A sum of squares for a multi-spin Ising model in a transverse field on an infinite sawtooth chain

Each site has a spin ½ with Pauli matrices X, Y, Z, and a string is a product of these. H is the sum of h over all shifts of the site numbers by multiples of 2. Enclose the ground-state energy per cell, e₀, for
  (a) h = 2Z₁Z₂Z₃ − X₁ − X₂
  (b) h = −3Z₁Z₂Z₃ − 2X₁ − 4X₂
  (c) h = −2Z₁Z₂Z₃ − 3X₁ − 3X₂

Bounds are rounded outwards (lower ones down, upper ones up). Unless stated otherwise, percentages come from the rounded numbers as printed.

(a) Giving each term its own lowest eigenvalue, e₀ ≥ −4. The aim is to write the energy as a constant plus squares A†A, whose means cannot be negative. H is unchanged by shifts. Average the ground state over them, and write ≃ between operators that then have equal means. In A†A, two strings with real coefficients leave a cross term only if they commute, and a relative factor i reverses that. Take
  A₁ = 4 + 6Z₁Z₂Z₃ − 4iZ₁Y₂Z₃ − iY₃Z₄Z₅
    A₁†A₁ = 69 + 48Z₁Z₂Z₃ − 48X₂ − 12Z₁Z₂X₃Z₄Z₅
  A₂ = 2 + Z₃Z₄Z₅ − 2X₃ + iZ₁Z₂Y₃
    A₂†A₂ = 10 + 4Z₃Z₄Z₅ − 8X₃ + 2Z₁Z₂X₃Z₄Z₅ + 4Z₁Z₂Z₃ ≃ 10 + 8Z₁Z₂Z₃ − 8X₁ + 2Z₁Z₂X₃Z₄Z₅
Let W = A₁†A₁ + 6A₂†A₂, and compare it with the energy term by term:
operator | coefficient in W | in 48h
Z₁Z₂Z₃ | 48 + 6·8 = 96 | 96
X₁ | 6·(−8) = −48 | −48
X₂ | −48 | −48
Z₁Z₂X₃Z₄Z₅ | −12 + 6·2 = 0 | 0
1 | 69 + 6·10 = 129 | 0
So 48h ≃ W − 129. As ⟨W⟩ ≥ 0, e₀ ≥ −43/16 = −2.6875.

For an upper bound, start from the state with X₁ = X₂ = 1, repeated every two sites. With c = cos θ and s = sin θ, U = exp(iθG/2) has U†PU = cP + i·sPG if P anticommutes with G. Apply U, with all its repeats, for
  G = Z₁Y₂Z₃, c₁ = 4/5, s₁ = −3/5
Only products of the fixed strings have nonzero means in the starting state, so ⟨Z₁Z₂Z₃⟩ = s₁ = −3/5, ⟨X₁⟩ = c₁² = 16/25, ⟨X₂⟩ = c₁ = 4/5. This gives ⟨h⟩ = 2·(−3/5) − 16/25 − 4/5 = −2.64.

Hence −2.6875 ≤ e₀ ≤ −2.64, a gap of 1.8% of the trial energy's depth below the spectrum's mean (at 0). A ring of 12 sites gives −2.655 (uncertified). Of the unrounded lower bound's slack in that ring, in shares rounded to add up, the squares in turn hold 59%, 41%.

(b) Term by term, e₀ ≥ −9. Average as before. Take
  A₁ = 5 − 6X₃ − 3iZ₁Z₂Y₃ − 2iZ₃Y₄Z₅
    A₁†A₁ = 74 − 60X₃ − 36Z₁Z₂Z₃ + 24Y₃Y₄Z₅ ≃ 74 − 60X₁ − 36Z₁Z₂Z₃ + 24Y₁Y₂Z₃
  A₂ = 6 − 3Z₁Z₂Z₃ − 6X₂ + iY₁Z₂Z₃
    A₂†A₂ = 82 − 36Z₁Z₂Z₃ − 72X₂ − 6X₁ − 12Y₁Y₂Z₃
Let W = A₁†A₁ + 2A₂†A₂:
operator | in W | in 36h
Z₁Z₂Z₃ | −36 + 2·(−36) = −108 | −108
X₁ | −60 + 2·(−6) = −72 | −72
X₂ | 2·(−72) = −144 | −144
Y₁Y₂Z₃ | 24 + 2·(−12) = 0 | 0
1 | 74 + 2·82 = 238 | 0
So 36h ≃ W − 238. Thus e₀ ≥ −119/18 ≥ −6.6112.

For an upper bound, start from the state with X₁ = X₂ = 1, repeated every two sites. Apply U, with all its repeats, for
  G = Z₁Y₂Z₃, c₁ = 12/13, s₁ = 5/13
Then ⟨Z₁Z₂Z₃⟩ = s₁ = 5/13, ⟨X₁⟩ = c₁² = 144/169, ⟨X₂⟩ = c₁ = 12/13. This gives ⟨h⟩ = −3·(5/13) − 2·(144/169) − 4·(12/13) = −1107/169 ≤ −6.5502.

Hence −6.6112 ≤ e₀ ≤ −6.5502, a gap of 0.93% of the trial energy's depth below the spectrum's mean (at 0). A ring of 12 sites gives −6.555. The squares hold 36%, 64%.

(c) Term by term, e₀ ≥ −8. Average as before. Take
  A₁ = 2 − 4Z₁Z₂Z₃ − X₃ + 4iZ₁Y₂Z₃
    A₁†A₁ = 37 − 16Z₁Z₂Z₃ − 4X₃ − 32X₂ − 8Z₁Y₂Y₃ ≃ 37 − 16Z₁Z₂Z₃ − 4X₁ − 32X₂ − 8Z₁Y₂Y₃
  A₂ = 4 − 4X₃ − iZ₁Y₂Z₃ − iY₃Z₄Z₅
    A₂†A₂ = 34 − 32X₃ + 8Z₁Y₂Y₃ − 8Z₃Z₄Z₅ ≃ 34 − 32X₁ + 8Z₁Y₂Y₃ − 8Z₁Z₂Z₃
Let W = A₁†A₁ + A₂†A₂:
operator | in W | in 12h
Z₁Z₂Z₃ | −16 − 8 = −24 | −24
X₁ | −4 − 32 = −36 | −36
X₂ | −32 | −36
Z₁Y₂Y₃ | −8 + 8 = 0 | 0
1 | 37 + 34 = 71 | 0
So 12h ≃ W − 71 − 4X₂. As ⟨W⟩ ≥ 0 and no string's mean exceeds 1 in size, e₀ ≥ (−71 − 4)/12 = −25/4 = −6.25.

For an upper bound, start from the state with X₁ = X₂ = 1, repeated every two sites. Apply U, with all its repeats, for
  G = Z₁Y₂Z₃, c₁ = 40/41, s₁ = 9/41
Then ⟨Z₁Z₂Z₃⟩ = s₁ = 9/41, ⟨X₁⟩ = c₁² = 1600/1681, ⟨X₂⟩ = c₁ = 40/41. This gives ⟨h⟩ = −2·(9/41) − 3·(1600/1681) − 3·(40/41) ≤ −6.2212.

Hence −6.25 ≤ e₀ ≤ −6.2212, a gap of 0.46% of the trial energy's depth below the spectrum's mean (at 0). A ring of 12 sites gives −6.222. The squares hold 47%, 23%, and the leftover terms 30%.